Quantum Max Cut on a pair of 7-rings joined by one bond

On 14 qubits, hᵢⱼ = (1 − SWAPᵢⱼ)/2 projects on a singlet. Bound the top eigenvalue λ of Σ hᵢⱼ over the 15 edges 1–2, 1–7, 1–8, 2–3, 3–4, 4–5, 5–6, 6–7, 8–9, 8–14, 9–10, 10–11, 11–12, 12–13, 13–14.

Bounds are rounded outwards (lower ones down, upper ones up). Percentages come from the printed bounds, and the share of λ that the matching achieves is rounded down.

Any state's score bounds λ from below. A maximum cut, {1,3,5,7,9,11,13,14} | {2,4,6,8,10,12}, misses 1–7, 13–14, and scores 13/2 as a product state. Singlets on the matching 1–8, 2–3, 4–5, 6–7, 9–10, 11–12, 13–14 leave 1/4 on the other edges, and score 7 + 8/4 = 9.

From above, a star of d edges has Σh ≤ (d+1)/2, so the positive parts of 2⟨h⟩ − 1 form a fractional matching. Its dual, yᵢ + yⱼ ≥ 1 with y = 1/2 on every vertex, gives λ ≤ (15 + 7)/2 = 11.

Squares of Hermitian operators are nonnegative, and expand by h² = h and {hᵢⱼ, hᵢₖ} = (hᵢⱼ + hᵢₖ − hⱼₖ)/2. Images are under the 8 symmetries generated by (9 14)(10 13)(11 12), (2 7)(3 6)(4 5) and (1 8)(2 9)(3 10)(4 11)(5 12)(6 13)(7 14).
  (2 − (h₁,₂ + h₁,₇ + h₁,₈))² = 4 − 2(h₁,₂ + h₁,₇ + h₁,₈) − 0.5(h₂,₇ + h₂,₈ + h₇,₈), weight 3, 2 images
  (3 − 2(h₁,₂ + h₂,₃))² = 9 − 6(h₁,₂ + h₂,₃) − 2h₁,₃, weight 1, 4 images
  (3 − 2(h₂,₃ + h₃,₄))² = 9 − 6(h₂,₃ + h₃,₄) − 2h₂,₄, weight 1, 4 images
  (3 − 2(h₃,₄ + h₄,₅))² = 9 − 6(h₃,₄ + h₄,₅) − 2h₃,₅, weight 1, 4 images
The weighted sum is ≥ 0, with constant 2×3×4 + 4×9 + 4×9 + 4×9 = 132. Dropping non-edges, each coefficient of −h should reach 12:
  1–2, 1–7, 8–9, 8–14: 3×2 + 6 = 12
  1–8: 2×3×2 = 12
  2–3, 6–7, 9–10, 13–14: 2×6 = 12
  3–4, 5–6, 10–11, 12–13: 2×6 = 12
  4–5, 11–12: 2×6 = 12
So λ ≤ 132/12 = 11.

Diagonalization certifies 9.8794 ≤ λ ≤ 9.8795. Measured from the lower end, the stars are 11% off and these squares 11%. At level k of a hierarchy, a semidefinite program finds the best sum of squares of degree-k polynomials in Paulis or swaps:
  Pauli level 1 (22 moments): λ ≤ 13.9602, 41% off
  swap level 1 (496 moments, 0.3 s): λ ≤ 10.2299, 3.5% off
  Pauli level 2 (496 moments, 0.6 s): λ ≤ 10.0049, 1.3% off
  swap level 1 plus products of two edges (1198 moments, 2 s): λ ≤ 9.8810, 0.016% off

Uncertified ⟨h⟩ at swap level 1 (in brackets, the top eigenstate), for one edge of each symmetry class: 0.61 (0.48) on 1–2, 0.66 (0.79) on 1–8, 0.77 (0.88) on 2–3, 0.63 (0.47) on 3–4, 0.77 (0.89) on 4–5. The relaxation puts 7.652 on the 21 pairs within {1…7}, where a total spin ≥ 1/2 allows (7 − 1)(7 + 3)/8 = 7.5. That constraint with its symmetry images gives 10.1660, closing 18% of the gap.

Total spin 7 scores 0. For each lower total spin S, the top eigenvalue, and its bound from swap level 1 with ⟨hS²⟩ = S(S+1)⟨h⟩ imposed:
  S = 6, irrep [13,1], dimension 14 − 1 = 13: x/2 ≈ 2.411, where x⁴ − 9x³ + 24x² − 19x + 2 = 0; bound 2.421
  S = 5, irrep [12,2], dimension 91 − 14 = 77: 4.258; bound 4.663
  S = 4, irrep [11,3], dimension 364 − 91 = 273: 6.089; bound 6.671
  S = 3, irrep [10,4], dimension 1001 − 364 = 637: 7.553; bound 8.294
  S = 2, irrep [9,5], dimension 2002 − 1001 = 1001: 8.843; bound 9.464
  S = 1, irrep [8,6], dimension 3003 − 2002 = 1001: 9.647; bound 10.122
  S = 0, irrep [7,7], dimension 3432 − 3003 = 429: 9.879; bound 10.225
Only S = 0 and 1 have bounds reaching λ.

By the printed squares alone, the matching achieves 9/11 ≥ 81.8% of λ.